Testing the correlations of five spins 3/2

Let Cᵢⱼ = 4⟨Sᵢ·Sⱼ⟩, with ħ = 1. Does any state have these values?
  (a) C₁₂ = 6.4, C₁₃ = −4.6, C₁₄ = −5.9, C₁₅ = −5.4, C₂₃ = 4.4, C₂₄ = −4.9, C₂₅ = −5.9, C₃₄ = −6.4, C₃₅ = −7.9, C₄₅ = −0.1
  (b) C₁₂ = −3.2, C₁₃ = −2.5, C₁₄ = −9.2, C₁₅ = −0.5, C₂₃ = −2.2, C₂₄ = 1.2, C₂₅ = −11.7, C₃₄ = −6, C₃₅ = −2.3, C₄₅ = −0.5
  (c) C₁₂ = 2.6, C₁₃ = −5.6, C₁₄ = −7.6, C₁₅ = −12.6, C₂₃ = −5.6, C₂₄ = −6.6, C₂₅ = −4.1, C₃₄ = −7.4, C₃₅ = 3.1, C₄₅ = 3.1

(a) Each lies in a pair's range, [−15, 9]. The total spin S of a group fixes Σ Sᵢ·Sⱼ over its pairs at [S(S+1) − Σ s(s+1)]/2, and two groups with largest spins a ≥ b have a scalar product of at least −b(a + 1). So sums of C have floors, which the tables test on each group of sites.

For three sites, the sum over all pairs is at least 4·(3/4 − 3·(15/4))/2, at S = 1/2. The sum from each site in turn to the rest, such as C₁₂ + C₁₃, is at least 4·(−3/2)·4.
sites | all pairs ≥ −21 | each site with the rest ≥ −24
1 2 3 | 6.2 | 1.8, 10.8, −0.2
1 2 4 | −4.4 | 0.5, 1.5, −10.8
1 2 5 | −4.9 | 1, 0.5, −11.3
1 3 4 | −16.9 | −10.5, −11, −12.3
1 3 5 | −17.9 | −10, −12.5, −13.3
1 4 5 | −11.4 | −11.3, −6, −5.5
2 3 4 | −6.9 | −0.5, −2, −11.3
2 3 5 | −9.4 | −1.5, −3.5, −13.8
2 4 5 | −10.9 | −10.8, −5, −6
3 4 5 | −14.4 | −14.3, −6.5, −8

For four sites, the sum over all pairs is at least 4·(0 − 4·(15/4))/2, at S = 0. The sum from each site in turn to the rest, such as C₁₂ + C₁₃ + C₁₄, is at least 4·(−3/2)·(11/2). The three ways of splitting them into two pairs give sums such as C₁₃ + C₁₄ + C₂₃ + C₂₄, of at least 4·(−3)·4.
sites | all pairs ≥ −30 | each site with the rest ≥ −33 | two against two ≥ −48
1 2 3 4 | −11 | −4.1, 5.9, −6.6, −17.2 | −11, −1.5, −9.5
1 2 3 5 | −13 | −3.6, 4.9, −8.1, −19.2 | −11.5, −2.5, −12
1 2 4 5 | −15.8 | −4.9, −4.4, −10.9, −11.4 | −22.1, −4, −5.5
1 3 4 5 | −30.3 | −15.9, −18.9, −12.4, −13.4 | −25.6, −16.5, −18.5
2 3 4 5 | −20.8 | −6.4, −9.9, −11.4, −13.9 | −25.1, −8, −8.5

So no state has them: C₁₃ + C₁₄ + C₁₅ + C₃₄ + C₃₅ + C₄₅ = −4.6 − 5.9 − 5.4 − 6.4 − 7.9 − 0.1 = −30.3 is 1.0% beyond its floor.

(b) Each lies in a pair's range, [−15, 9].

sites | all pairs ≥ −21 | each site with the rest ≥ −24
1 2 3 | −7.9 | −5.7, −5.4, −4.7
1 2 4 | −11.2 | −12.4, −2, −8
1 2 5 | −15.4 | −3.7, −14.9, −12.2
1 3 4 | −17.7 | −11.7, −8.5, −15.2
1 3 5 | −5.3 | −3, −4.8, −2.8
1 4 5 | −10.2 | −9.7, −9.7, −1
2 3 4 | −7 | −1, −8.2, −4.8
2 3 5 | −16.2 | −13.9, −4.5, −14
2 4 5 | −11 | −10.5, 0.7, −12.2
3 4 5 | −8.8 | −8.3, −6.5, −2.8

sites | all pairs ≥ −30 | each site with the rest ≥ −33 | two against two ≥ −48
1 2 3 4 | −21.9 | −14.9, −4.2, −10.7, −14 | −12.7, −20.6, −10.5
1 2 3 5 | −22.4 | −6.2, −17.1, −7, −14.5 | −16.9, −8.2, −19.7
1 2 4 5 | −23.9 | −12.9, −13.7, −8.5, −12.7 | −20.2, −3, −24.6
1 3 4 5 | −21 | −12.2, −10.8, −15.7, −3.3 | −18, −9.5, −14.5
2 3 4 5 | −21.5 | −12.7, −10.5, −5.3, −14.5 | −18.8, −20.4, −3.8

For five sites, the sum over all pairs is at least 4·(3/4 − 5·(15/4))/2, at S = 1/2. The sum from each site in turn to the rest, such as C₁₂ + C₁₃ + C₁₄ + C₁₅, is at least 4·(−3/2)·7.
sites | all pairs ≥ −36 | each site with the rest ≥ −42
1 2 3 4 5 | −36.9 | −15.4, −15.9, −13, −14.5, −15

So no state has them: C₁₂ + C₁₃ + C₁₄ + C₁₅ + C₂₃ + C₂₄ + C₂₅ + C₃₄ + C₃₅ + C₄₅ = −3.2 − 2.5 − 9.2 − 0.5 − 2.2 + 1.2 − 11.7 − 6 − 2.3 − 0.5 = −36.9 is 2.5% beyond its floor.

(c) Each lies in a pair's range, [−15, 9].

sites | all pairs ≥ −21 | each site with the rest ≥ −24
1 2 3 | −8.6 | −3, −3, −11.2
1 2 4 | −11.6 | −5, −4, −14.2
1 2 5 | −14.1 | −10, −1.5, −16.7
1 3 4 | −20.6 | −13.2, −13, −15
1 3 5 | −15.1 | −18.2, −2.5, −9.5
1 4 5 | −17.1 | −20.2, −4.5, −9.5
2 3 4 | −19.6 | −12.2, −13, −14
2 3 5 | −6.6 | −9.7, −2.5, −1
2 4 5 | −7.6 | −10.7, −3.5, −1
3 4 5 | −1.2 | −4.3, −4.3, 6.2

sites | all pairs ≥ −30 | each site with the rest ≥ −33 | two against two ≥ −48
1 2 3 4 | −30.2 | −10.6, −9.6, −18.6, −21.6 | −25.4, −18, −17
1 2 3 5 | −22.2 | −15.6, −7.1, −8.1, −13.6 | −27.9, −12.5, −4
1 2 4 5 | −25.2 | −17.6, −8.1, −11.1, −13.6 | −30.9, −13.5, −6
1 3 4 5 | −27 | −25.8, −9.9, −11.9, −6.4 | −24.5, −22.5, −7
2 3 4 5 | −17.5 | −16.3, −9.9, −10.9, 2.1 | −15, −14, −6

So no state has them: C₁₂ + C₁₃ + C₁₄ + C₂₃ + C₂₄ + C₃₄ = 2.6 − 5.6 − 7.6 − 5.6 − 6.6 − 7.4 = −30.2 is 0.67% beyond its floor.